Frustrating spins 1/2 and 1 on a ring of 7

Sites 1, 4, 6 have spin s = 1/2; sites 2, 3, 5, 7 have spin s = 1. H = Σ J Sᵢ·Sⱼ over 7 bonds:
J = 1 on 1–2, 1–7, 3–4, 4–5, 5–6, 6–7
J = x on 2–3
As x rises from 0, bound the first point x* at which the ground state's total spin changes.

Bounds are rounded outwards (lower ones down, upper ones up), and the intercepts and slopes of the states' lines are rounded up. Percentages come from the printed bounds.

Write H = A + xB. For x ≤ 0, Lieb–Mattis applies to the sublattices {1,4,6} and {2,3,5,7}, of spins 3×1/2 = 3/2 and 4×1 = 4, so S = 5/2. Let E be the lowest energy with S = 5/2, and F that of the other 5 sectors. Certified diagonalization (<0.1 s) gives, at x = 0:
S | multiplets | energy ≥ | slope ⟨B⟩ ≤
1/2 | 30 | −4.047 | −1.516
3/2 | 42 | −4.244 | −0.983
5/2 | 34 | −4.411 | 0.804
7/2 | 18 | −2.398 | 0.931
9/2 | 6 | 0.119 | 1.001
11/2 | 1 | 2.999 | 1.001

Split B into solvable pieces:
  S₂·S₃ ≥ −1×(1 + 1) = −2
So B ≥ −2. By Weyl, F ≥ −4.244 − 2x while E's state at x = 0 gives E ≤ −4.41 + 0.804x, so x* ≥ 0.166/2.804 ≥ 0.0592.

E and F are concave, so they lie above their chords and below their states' lines ⟨A⟩ + x⟨B⟩. The spin holds while one of E's lines is under F's chords, and has changed once one of F's lines is under E's chords. A coarse scan first finds the spin changed at x = 0.5, so start there.
x = 0.5: E ≥ −4.067 with line −4.325 + 0.519x, and F ≥ −4.875 (S = 1/2) with line −4.001 − 1.744x.
  −4.41 + 0.804x minus F's chord is −0.166 at 0 and 0.867 at 0.5, so x* ≥ 0.5×0.166/1.033 ≥ 0.080.
  S = 3/2's line from x = 0, −4.243 − 0.983x, minus E's chord is 0.168 at 0 and −0.6675 at 0.5, so x* ≤ 0.5×0.168/0.8355 ≤ 0.101.
x = 0.09: E ≥ −4.3398 with line −4.4093 + 0.7734x, and F ≥ −4.3352 (S = 3/2) with line −4.2405 − 1.0511x.
  [0, 0.09] is safe: at worst, at 0.09, −4.339 < −4.336.
  −4.4093 + 0.7734x minus F's chord is −0.004494 at 0.09 and 0.8524 at 0.5, so x* ≥ 0.09 + 0.41×0.004494/0.856894 ≥ 0.09215.
  −4.2405 − 1.0511x minus E's chord is 0.004701 at 0.09 and −0.69905 at 0.5, so x* ≤ 0.09 + 0.41×0.004701/0.703751 ≤ 0.09274.
x = 0.093: E ≥ −4.3374 with line −4.4092 + 0.7723x, and F ≥ −4.3383 (S = 3/2) with line −4.2403 − 1.0529x.
  −4.4092 + 0.7723x minus F's chord is −0.004493 at 0.09 and 0.0009239 at 0.093, so x* ≥ 0.09 + 0.003×0.004493/0.0054169 ≥ 0.09248.
  −4.2405 − 1.0511x minus E's chord is 0.004701 at 0.09 and −0.0008523 at 0.093, so x* ≤ 0.09 + 0.003×0.004701/0.0055533 ≤ 0.09254.

So 0.09248 ≤ x* ≤ 0.09254. The width is 0.065% of the lower end, and Weyl's bound reached 64% of that end. To first order in x, S = 3/2 would cross at (−4.244 + 4.411)/(0.804 + 0.983) ≈ 0.0935. Classical spins start to cant near 0.0833. Further diagonalization finds a ground state with S = 3/2 at x = 0.0928; S = 1/2 at x = 0.5, 1, 1.5, 2, 3, 5 and 10.